A Coulomb centre in an anisotropic trap

(a) A particle in three dimensions has H = p₁² + p₂² + (4/9)p₃² − 2/r + 4y² + z², with ħ = 1 and momenta p₁, p₂, p₃ along x, y, z. Enclose its lowest energy E₀.
(b) As in (a), with H = p₁² + p₂² + (4/9)p₃² − 2/r + 4x² + 4y² + z².

Bounds are rounded outwards (lower ones down, upper ones up). Gaps and percentages come from the rounded numbers as printed.

(a) Split the coefficient of pᵢ² as sᵢ² + tᵢ². Expanding Σ‖(sᵢ∂ᵢ + κxᵢ/r)ψ‖² ≥ 0 gives Σsᵢ²pᵢ² ≥ (κ/r)Σsᵢ(1 − xᵢ²/r²) − κ², and the last sum is at least that of the two smallest sᵢ, so κ can be set to cancel the Coulomb term. The rest of each kinetic term goes to the trap, as t²p² + w²x² ≥ tw.

All of the kinetic energy: s = (1, 1, 2/3) needs κ = 2/(2/3 + 1) = 6/5, so E₀ ≥ −36/25 = −1.44.

One share for all axes: s = (4/5, 4/5, 8/15) leaves t = (3/5, 3/5, 2/5), and needs κ = 2/(8/15 + 4/5) = 3/2, so E₀ ≥ −9/4 + 6/5 + 2/5 = −13/20 = −0.65.

A share for each axis: s = (1, 4/5, 8/13) leaves t = (0, 3/5, 10/39), and needs κ = 2/(8/13 + 4/5) = 65/46, so E₀ ≥ −4225/2116 + 6/5 + 10/39 > −0.55.

A radial state sees the averages over the axes, (22/27)(−∇² + V) with V = 45r²/22 − 27/(11r); call the bracket's lowest level ε. Take ψ = (1 + 3r)φ with φ = e^(−3r), so that ψ′/φ = −9r. Averaging over the normalized φ², ⟨rⁿ⁺¹⟩/⟨rⁿ⟩ = (n + 3)/6, so ⟨1/r⟩ = 3, ⟨r⟩ = 1/2, ⟨r²⟩ = 1/3, ⟨r³⟩ = 5/18 and ⟨r⁴⟩ = 5/18. Then
  norm = ⟨9r² + 6r + 1⟩ = 3 + 3 + 1 = 7
  kinetic = ⟨81r²⟩ = 27
  potential = ⟨405r⁴/22 + 135r³/11 + 45r²/22 − 243r/11 − 162/11 − 27/(11r)⟩ = 225/44 + 75/22 + 15/22 − 243/22 − 162/11 − 81/11 = −1053/44
and ε ≤ (27 − 1053/44)/7 = 135/308 < 0.44. Hence, from the unrounded value, E₀ ≤ (22/27)ε ≤ 5/14 < 0.36.

So −0.55 ≤ E₀ ≤ 0.36, a gap of 33% of the kinetic energy (2.75). Numerically (uncertified) E₀ ≈ 0.094. On the same scale the lower bounds −1.44, −0.65 and −0.55 miss it by 56%, 27% and 23%, and the upper by 9.7%.

(b) All of the kinetic energy: s = (1, 1, 2/3) needs κ = 2/(2/3 + 1) = 6/5, so E₀ ≥ −36/25 = −1.44.

One share for all axes: s = (4/5, 4/5, 8/15) leaves t = (3/5, 3/5, 2/5), and needs κ = 2/(8/15 + 4/5) = 3/2, so E₀ ≥ −9/4 + 6/5 + 6/5 + 2/5 = 11/20 = 0.55.

A share for each axis: s = (3/5, 3/5, 8/13) leaves t = (4/5, 4/5, 10/39), and needs κ = 2/(3/5 + 3/5) = 5/3, so E₀ ≥ −25/9 + 8/5 + 8/5 + 10/39 = 397/585 > 0.67.

A radial state sees the averages over the axes, (22/27)(−∇² + V) with V = 81r²/22 − 27/(11r); call the bracket's lowest level ε. Take ψ = (1 + 10r/3)φ with φ = e^(−10r/3), so that ψ′/φ = −100r/9. Averaging over the normalized φ², ⟨rⁿ⁺¹⟩/⟨rⁿ⟩ = 3(n + 3)/20, so ⟨1/r⟩ = 10/3, ⟨r⟩ = 9/20, ⟨r²⟩ = 27/100, ⟨r³⟩ = 81/400 and ⟨r⁴⟩ = 729/4000. Then
  norm = ⟨100r²/9 + 20r/3 + 1⟩ = 3 + 3 + 1 = 7
  kinetic = ⟨10000r²/81⟩ = 100/3
  potential = ⟨450r⁴/11 + 270r³/11 + 81r²/22 − 300r/11 − 180/11 − 27/(11r)⟩ = 6561/880 + 2187/440 + 2187/2200 − 135/11 − 180/11 − 90/11 = −102951/4400
and ε ≤ (100/3 − 102951/4400)/7 < 1.42. Hence, from the unrounded value, E₀ ≤ (22/27)ε ≤ 131147/113400 < 1.16.

So 0.67 ≤ E₀ ≤ 1.16, a gap of 13% of the kinetic energy (3.71). Numerically (uncertified) E₀ ≈ 1.075. On the same scale the lower bounds −1.44, 0.55 and 0.67 miss it by 68%, 14% and 11%, and the upper by 2.3%.